Extinction rate of a population with infection, one-way infection, drift and death by crowding

Each site of an infinite chain is empty (0) or holds a particle (1). Strings of adjacent sites change as follows:
1 → 0 at rate 1
10 → 11 and 01 → 11 at rate 0.25 each
10 → 11 at rate 0.25
01 → 10 at rate 2
111 → 101 at rate 0.75
Bound the gap α above the empty state: the supremum of the rates at which the mean particle number decays exponentially from every finite start.

Bounds are rounded outwards (lower ones down, upper ones up). Percentages come from the printed bounds.

Let [w] count the occurrences of a pattern w, with * for any site, and let a prime denote the expected rate of change. Empty sites can be eliminated, as in [10] = [1] − [11]. Then
[1]′ = −0.25[1] − 0.75[11] − 0.75[111]
[11]′ = 0.75[1] − 4.75[11] + 2.75[1*1] − 2.25[111]
[1*1]′ = 2.75[11] − 6[1*1] − 0.75[111] + 2.75[1**1] − 2.25[1*11] + 1.5[11*1] − 1.5[1111]

Lower bounds. These equations need not close. It is enough to find a combination F, at least a multiple of the particle number, with F′ ≤ −γF in every finite configuration; then α ≥ γ.
- F = [1] has F′ = −0.25[1] − 0.75[11] − 0.75[111]. On the configurations 1, 11, 101, 111, 1001, 1011, 1101, 1111, −F′/F is 0.25, 0.63, 0.25, 1.00, 0.25, 0.50, 0.50, 1.19. In general −F′ − 0.25F = 0.75[11] + 0.75[111] ≥ 0, so α ≥ 0.25.
- F = 6[1] − [11] = 5[1] + [01] has F′ = −2.25[1] + 0.25[11] − 2.75[1*1] − 2.25[111]. On the configurations 1, 11, 101, 111, 1001, 1011, 1101, 1111, −F′/F is 0.38, 0.39, 0.60, 0.70, 0.38, 0.54, 0.54, 0.87. In general −F′ − 0.37F = 0.03[1] + 0.12[11] + 2.75[101] + 5[111] ≥ 0, so α ≥ 0.37.
- F = 15[1] − 4[11] − 2[1*1] = 9[1] + 4[01] + 2[001] + 2[011] has F′ = −6.75[1] + 2.25[11] + [1*1] − 0.75[111] − 5.5[1**1] + 4.5[1*11] − 3[11*1] + 3[1111]. On the configurations 1, 11, 101, 111, 1001, 1011, 1101, 1111, −F′/F is 0.45, 0.43, 0.45, 0.44, 0.63, 0.46, 0.65, 0.47. In general −F′ − 0.43F = 0.035[1] + 0.125[101] + 0.345[111] + 0.265[0010] + 5.5[1001] + 0.735[1011] + 8.5[1101] + [1111] ≥ 0, so α ≥ 0.43.

Upper bounds. Ending the process once its particles span more than 3 sites only speeds the decay. The shapes 1, 11, 101, 111 then have the generator G = [[−1.75,0.75,0,0], [2,−4.75,2,0.75], [2,2,−7.5,0.75], [0,2,1.75,−6.5]]. The vector f = (18, 18, 12, 10) has −Gf = (18, 18, 10.5, 8) ≤ 1.00f, so α ≤ 1.00. Widths 2, 4, 6, 9, 12 with f optimized give 1.32, 0.805, 0.622, 0.525, 0.494 (the last in 4 s).

An F with F′ ≥ −γF likewise gives α ≤ γ. Linear programs over the patterns up to each length, verified in integers, give:
length | α ≥ | α ≤ | seconds
1 | 0.250 | 1.75 | 0.2
2 | 0.378 | 1.15 | 0.2
3 | 0.443 | 0.740 | 0.2
4 | 0.464 | 0.626 | 0.3
5 | 0.472 | 0.566 | 0.4
6 | 0.475 | 0.534 | 0.7
8 | 0.477 | 0.502 | 9.8

So 0.477 ≤ α ≤ 0.494, a width of 3.4% of the upper bound. Counts of single sites reach 51% of the upper bound.